Quantum Max Cut on a graph with 10 vertices and 15 edges

On 10 qubits, hᵢⱼ = (1 − SWAPᵢⱼ)/2 projects on a singlet. Bound the top eigenvalue λ of Σ hᵢⱼ over the 15 edges 1–2, 1–9, 2–3, 2–7, 3–4, 4–5, 4–6, 5–6, 6–7, 6–8, 6–9, 7–8, 8–9, 8–10, 9–10.

Bounds are rounded outwards (lower ones down, upper ones up). Percentages come from the printed bounds, and the share of λ that the matching achieves is rounded down.

Any state's score bounds λ from below. A maximum cut, {1,3,5,6,7,10} | {2,4,8,9}, misses 5–6, 6–7, 8–9, and scores 12/2 as a product state. Singlets on the matching 1–9, 2–7, 3–4, 5–6, 8–10 leave 1/4 on the other edges, and score 5 + 10/4 = 7.5.

From above, a star of d edges has Σh ≤ (d+1)/2, so the positive parts of 2⟨h⟩ − 1 form a fractional matching. Its dual, yᵢ + yⱼ ≥ 1 with y = 1/2 on every vertex, gives λ ≤ (15 + 5)/2 = 10.

Squares of Hermitian operators are nonnegative, and expand by h² = h and {hᵢⱼ, hᵢₖ} = (hᵢⱼ + hᵢₖ − hⱼₖ)/2.
  (5 − 3(h₁,₂ + h₂,₇) − h₂,₃)² = 25 − 15(h₁,₂ + h₂,₇) − 6h₂,₃ − 1.5(h₁,₃ + h₃,₇) − 4.5h₁,₇, weight 4
  (5 − 2h₂,₃ − 4h₃,₄)² = 25 − 12h₂,₃ − 20h₃,₄ − 4h₂,₄, weight 3
  (3 − 2(h₁,₉ + h₆,₉))² = 9 − 6(h₁,₉ + h₆,₉) − 2h₁,₆, weight 10
  (3 − 2(h₄,₅ + h₄,₆ + h₅,₆))² = 9 − 6(h₄,₅ + h₄,₆ + h₅,₆), weight 10
  (3 − 2(h₆,₇ + h₆,₈ + h₇,₈))² = 9 − 6(h₆,₇ + h₆,₈ + h₇,₈), weight 10
  (3 − 2(h₈,₉ + h₈,₁₀ + h₉,₁₀))² = 9 − 6(h₈,₉ + h₈,₁₀ + h₉,₁₀), weight 10
The weighted sum is ≥ 0, with constant 4×25 + 3×25 + 10×9 + 10×9 + 10×9 + 10×9 = 535. Dropping non-edges, each coefficient of −h should reach 60:
  1–2: 4×15 = 60
  1–9: 10×6 = 60
  2–3: 4×6 + 3×12 = 60
  2–7: 4×15 = 60
  3–4: 3×20 = 60
  4–5: 10×6 = 60
  4–6: 10×6 = 60
  5–6: 10×6 = 60
  6–7: 10×6 = 60
  6–8: 10×6 = 60
  6–9: 10×6 = 60
  7–8: 10×6 = 60
  8–9: 10×6 = 60
  8–10: 10×6 = 60
  9–10: 10×6 = 60
So λ ≤ 535/60 < 8.9167.

Diagonalization certifies 8.16235 ≤ λ ≤ 8.16236. Measured from the lower end, the stars are 23% off and these squares 9.2%. At level k of a hierarchy, a semidefinite program finds the best sum of squares of degree-k polynomials in Paulis or swaps:
  Pauli level 1 (45 moments): λ ≤ 11.0279, 35% off
  swap level 1 (675 moments, 0.1 s): λ ≤ 8.4018, 2.9% off
  Pauli level 2 (675 moments, 0.3 s): λ ≤ 8.2414, 0.97% off
  swap level 1 plus products of two edges (2182 moments, 4 s): λ ≤ 8.16236, <0.001% off

Uncertified ⟨h⟩ at swap level 1 (in brackets, the top eigenstate): 0.62 (0.54) on 1–2, 0.72 (0.80) on 1–9, 0.58 (0.51) on 2–3, 0.69 (0.74) on 2–7, 0.82 (0.91) on 3–4, 0.50 (0.30) on 4–5, 0.30 (0.25) on 4–6, 0.69 (0.89) on 5–6, 0.41 (0.29) on 6–7, 0.41 (0.40) on 6–8, 0.59 (0.47) on 6–9, 0.62 (0.63) on 7–8, 0.17 (0.10) on 8–9, 0.73 (0.74) on 8–10, 0.56 (0.60) on 9–10. The relaxation puts 7.506 on the 21 pairs within {1,2,6…10}, where a total spin ≥ 1/2 allows (7 − 1)(7 + 3)/8 = 7.5. That constraint alone gains almost nothing.

Total spin 5 scores 0. For each lower total spin S, the top eigenvalue, and its bound from swap level 1 with ⟨hS²⟩ = S(S+1)⟨h⟩ imposed:
  S = 4, irrep [9,1], dimension 10 − 1 = 9: 3.165; bound 3.168
  S = 3, irrep [8,2], dimension 45 − 10 = 35: 5.306; bound 5.479
  S = 2, irrep [7,3], dimension 120 − 45 = 75: 6.918; bound 7.220
  S = 1, irrep [6,4], dimension 210 − 120 = 90: 7.973; bound 8.237
  S = 0, irrep [5,5], dimension 252 − 210 = 42: 8.162; bound 8.337
Only S = 0 and 1 have bounds reaching λ.

By the printed squares alone, the matching achieves 7.5/8.9167 ≥ 84.1% of λ.